Magnetization steps of spins 3/2 on a polyhedron of 10 triangles and 3 quadrilaterals

All 10 sites have spin s = 3/2. H = Σ J Sᵢ·Sⱼ over 21 bonds:
J = 1 on the path 1–2–…–10, 1–3, 1–4, 2–4, 2–8, 3–7, 5–7, 5–8, 5–9, 6–9, 6–10, 7–10, 8–10
Bound the lowest energy E(S) of each total spin. With M the total Sᶻ, which M are provably the ground state's in H − hM?

Bounds on E(S) are rounded outwards (lower ones down, upper ones up). Gaps, steps and percentages come from the printed numbers.

The polarized state has E(15) = 21×2.25 = 47.25. A magnon Σ uᵢS⁻ᵢ lowers this by ε if εuᵢ = Σⱼ J sⱼ(uᵢ − uⱼ). Here Σⱼ J sⱼ is 4.5 on {1}, 6 on {2,3,4,6,9,10} and 7.5 on {5,7,8}, which leads to ε(ε − 3/2)(ε − 6)³(ε − 15/2)³(ε − 21/2)² = 0. The largest ε is 10.5 (2-fold). With each spin split into 2s spins 1/2, magnons are bosons whose hard cores and SᶻSᶻ repulsion (J > 0) only raise the energy, so E(15 − k) ≥ 47.25 − 10.5k, and ε is the saturation field. A mode with this ε has u = 2 on {7}, 1 on {2,9}, −1 on {3,6} and −2 on {8}, and 0 elsewhere.

For S = 12, split H − 9.05M into solvable pieces, whose minima add up to a lower bound. S(A) sums the spins on the sites A, and a ⊗ b → c gives the sizes of two spins and of their sum. M′ is a piece's own M:
  0.4 S₂·S₈ − M′ is least at 3/2 ⊗ 3/2 → 2: 0.4×(−0.75) − 1×2 = −2.3; likewise S₃·S₇ and S₄·S₅
  0.3 S₅·S(4,6) − 1.05M′ is least at 3/2 ⊗ 3 → 5/2: 0.3×(−3.5) − 1.05×(5/2) = −3.675; likewise S₅·S(4,9), S₇·S(3,6), S₇·S(3,10), S₈·S(2,9) and S₈·S(2,10)
  0.35 S(5,6,7)² − 2.45M′ is least at spin 5/2: 0.35×8.75 − 2.45×(5/2) = −3.0625; likewise S(5,8,9)² and S(7,8,10)²
  0.15 S(5,7,8)² − 1.05M′ is least at spin 5/2: 0.15×8.75 − 1.05×(5/2) = −1.3125
  0.5 S(6,9,10)² − 4.5M′ is least at spin 7/2: 0.5×15.75 − 4.5×(7/2) = −7.875
  0.5 S(1,2,3,4)² − 5.95M′ is least at spin 5: 0.5×30 − 5.95×5 = −14.75
Bonds in several pieces get their full J: 0.4 + 2×0.3 = 1 on 2–8; 0.7 + 0.3 = 1 on 5–6, 5–7 (and bonds equivalent by symmetry). The pieces' fields total 5.95 on 1; 5.95 + 2×1.05 + 1 = 9.05 on 2, 3, 4; 2×2.45 + 3×1.05 + 1 = 9.05 on 5, 7, 8; 4.5 + 2.45 + 2×1.05 = 9.05 on 6, 9, 10. The field missing on single spins costs at most 3.1×(3/2) = 4.65. Subtract the squares' s(s+1) terms, 26.625. The sum is −3×2.3 − 6×3.675 − 3×3.0625 − 1.3125 − 7.875 − 14.75 − 4.65 − 26.625 = −93.35, so at M = S, E(S) ≥ −93.35 + 9.05S.

A moment bound minimizes ⟨H⟩ requiring only ⟨O†O⟩ ≥ 0 for spin polynomials O of a given degree (at degree 3, scalars and vectors on connected sites), and that S² acts as S(S+1) in the moments used. From degree 2 it also uses two facts about a sector's lowest state: ⟨[H, Sᵢ·Sⱼ×Sₖ]⟩ = 0, and ⟨[O, [H, O]]⟩ ≥ 0 for O = Σ c Sᵢ·Sⱼ. At S = 12 the sizes are 12 (<0.1 s), 216 (0.2 s) and 1612 (4 s) moments. Certified bounds on E(S), with the pieces retuned for each S:
S | multiplets | magnons ≥ | pieces ≥ | degree 1 ≥ | degree 2 ≥ | degree 3 ≥ | trial ≤
14 | 9 | 36.750 | 36.000 | 22.930 | 36.571 | 36.749 | 36.750
13 | 45 | 26.250 | 25.250 | 13.849 | 26.770 | 27.027 | 27.125
12 | 165 | 15.750 | 15.250 | 5.521 | 17.820 | 18.153 | 18.294
11 | 485 | 5.250 | 6.550 | −2.074 | 9.691 | 10.087 | 10.306
10 | 1197 | −5.250 | −0.750 | −8.956 | 2.356 | 2.792 | 3.053
9 | 2553 | −15.750 | −7.750 | −15.139 | −4.211 | −3.758 | −3.475
8 | 4785 | −26.250 | −14.750 | −20.639 | −10.033 | −9.582 | −9.273
7 | 7965 | −36.750 | −19.750 | −25.465 | −15.133 | −14.698 | −14.384
6 | 11,845 | −47.250 | −24.750 | −29.628 | −19.534 | −19.120 | −18.818
5 | 15,753 | −57.750 | −28.750 | −33.134 | −23.253 | −22.860 | −22.583
4 | 18,657 | −68.250 | −32.750 | −35.988 | −26.299 | −25.926 | −25.683
3 | 19,425 | −78.750 | −35.750 | −38.193 | −28.677 | −28.323 | −28.132
2 | 17,225 | −89.250 | −38.750 | −39.749 | −30.379 | −30.039 | −29.873
1 | 11,925 | −99.750 | −39.750 | −40.650 | −31.352 | −30.986 | −30.795
0 | 4269 | −110.250 | −39.750 | −40.754 | −31.607 | −31.188 | −31.043

Relative to the spectrum's width, about 47.25 + 31.043 = 78.293, the worst gaps to the trial energies are 101% for magnons (at S = 0), 11% for pieces (at S = 1), 18% for degree 1 (at S = 14), 0.97% for degree 2 (at S = 8) and 0.40% for degree 3 (at S = 7).

M = S is lowest wherever its trial energy − hS is below the lower bound − hS′ of every other spin S′. That proves these steps below saturation:
  M = 0 between h = 0 and −30.986 + 31.043 = 0.057
  M = 1 between h = −30.795 + 31.188 = 0.393 and −30.039 + 30.795 = 0.756
  M = 2 between h = −29.873 + 30.986 = 1.113 and −28.323 + 29.873 = 1.55
  M = 3 between h = −28.132 + 30.039 = 1.907 and −25.926 + 28.132 = 2.206
  M = 4 between h = −25.683 + 28.323 = 2.64 and −22.86 + 25.683 = 2.823
  M = 5 between h = −22.583 + 25.926 = 3.343 and −19.12 + 22.583 = 3.463
  M = 6 between h = −18.818 + 22.86 = 4.042 and −14.698 + 18.818 = 4.12
  M = 7 between h = −14.384 + 19.12 = 4.736 and −9.582 + 14.384 = 4.802
  M = 8 between h = −9.273 + 14.698 = 5.425 and −3.758 + 9.273 = 5.515
  M = 9 between h = −3.475 + 9.582 = 6.107 and 2.792 + 3.475 = 6.267
  M = 10 between h = 3.053 + 3.758 = 6.811 and 10.087 − 3.053 = 7.034
  M = 11 between h = 10.306 − 2.792 = 7.514 and 18.153 − 10.306 = 7.847
  M = 12 between h = 18.294 − 10.087 = 8.207 and 27.027 − 18.294 = 8.733
  M = 13 between h = 27.125 − 18.153 = 8.972 and 36.75 − 27.125 = 9.625
  M = 14 between h = 36.75 − 27.027 = 9.723 and 47.25 − 36.75 = 10.5
The widest of these, at 14/15 of the full M, spans 7.4% of the saturation field.